Proving the ground-state spin of a ring of 5 sites as a site energy varies

The five sites have one orbital each, and the five bonds are 1–2–3–4–5 and 1–5. The Hamiltonian is H = −t Σ hᵢⱼ + U Σ nᵢ↑nᵢ↓, where hᵢⱼ = Σσ (c†ᵢσ cⱼσ + h.c.) hops along a bond. Here t = −1 and U = 8, so energies are in units of |t|.

Let H(λ) be this Hamiltonian with the energy of sites 1 and 2 lowered by λ. E(S) is the finite model's lowest energy with six electrons and total spin S. Which spin is lowest at each point of 0.5 ≤ λ ≤ 2?

Lower bounds are rounded down (after a tiny safety margin that can shift even round values), intervals where the spin is proved are rounded inwards, and those that contain a crossing outwards. Percentages come from the printed intervals.

Values on a grid prove nothing in between, but each E is a minimum of functions linear in λ, and so is concave. It therefore lies above the chord through any two lower bounds, between their points, and below the straight line ⟨H(λ)⟩ of any one trial state, whose slope is that state's occupation of the shifted sites, with a minus sign. The lower bounds below come from verified Cholesky factorizations (the numbers of multiplets are 50 for S = 0 and 45 for S = 1; 0.09 s in all), and the lines from the lowest state at each point, rounded upwards.

λ | E(0) ≥ | line above E(0) | E(1) ≥ | line above E(1) | other spins ≥
0.5 | 3.9537 | 5.3483 − 2.789λ | 3.8314 | 5.1015 − 2.5399λ | 4.9999
1.1 | 2.2586 | 5.4012 − 2.8568λ | 2.2599 | 5.2217 − 2.6924λ | 3.2999
1.2 | 1.9725 | 5.4115 − 2.8657λ | 1.9896 | 5.2463 − 2.7138λ | 3.0133
2 | −0.3438 | 5.4972 − 2.9204λ | −0.2371 | 5.444 − 2.8405λ | 0.6972

The lines above E(0) from λ = 1.2 and 2 meet at λ ≈ 1.56673, at a height of 0.9217. The nearest rival chord, under E(1), is at 0.9689 there and clears both ends too, so S = 0 on that whole interval. Between λ = 1.1 and 0.5, the chord under E(1) minus the line 5.4012 − 2.8568λ above E(0) goes from 0.00118 to −0.1414, which gives S = 0 from 1.1 down to 1.096. The points were chosen one at a time, each near the middle of a long stretch that was still open. Using every interval's chords and the lines from its two ends, they decide this much:

point added | proved | share of the range left open
0.5 and 2 | S = 1 on (0.5, 0.87); S = 0 on (1.49, 2) | 41%
1.2 | S = 1 on (0.5, 1.05); S = 0 on (1.13, 2) | 5.3%
1.1 | S = 1 on (0.5, 1.089); S = 0 on (1.096, 2) | 0.47%

The triplet and the singlet cross somewhere in 1.089 ≤ λ ≤ 1.096. At λ = 1.1 their lines' slopes are −2.6924 and −2.8568, so raising λ favours the singlet.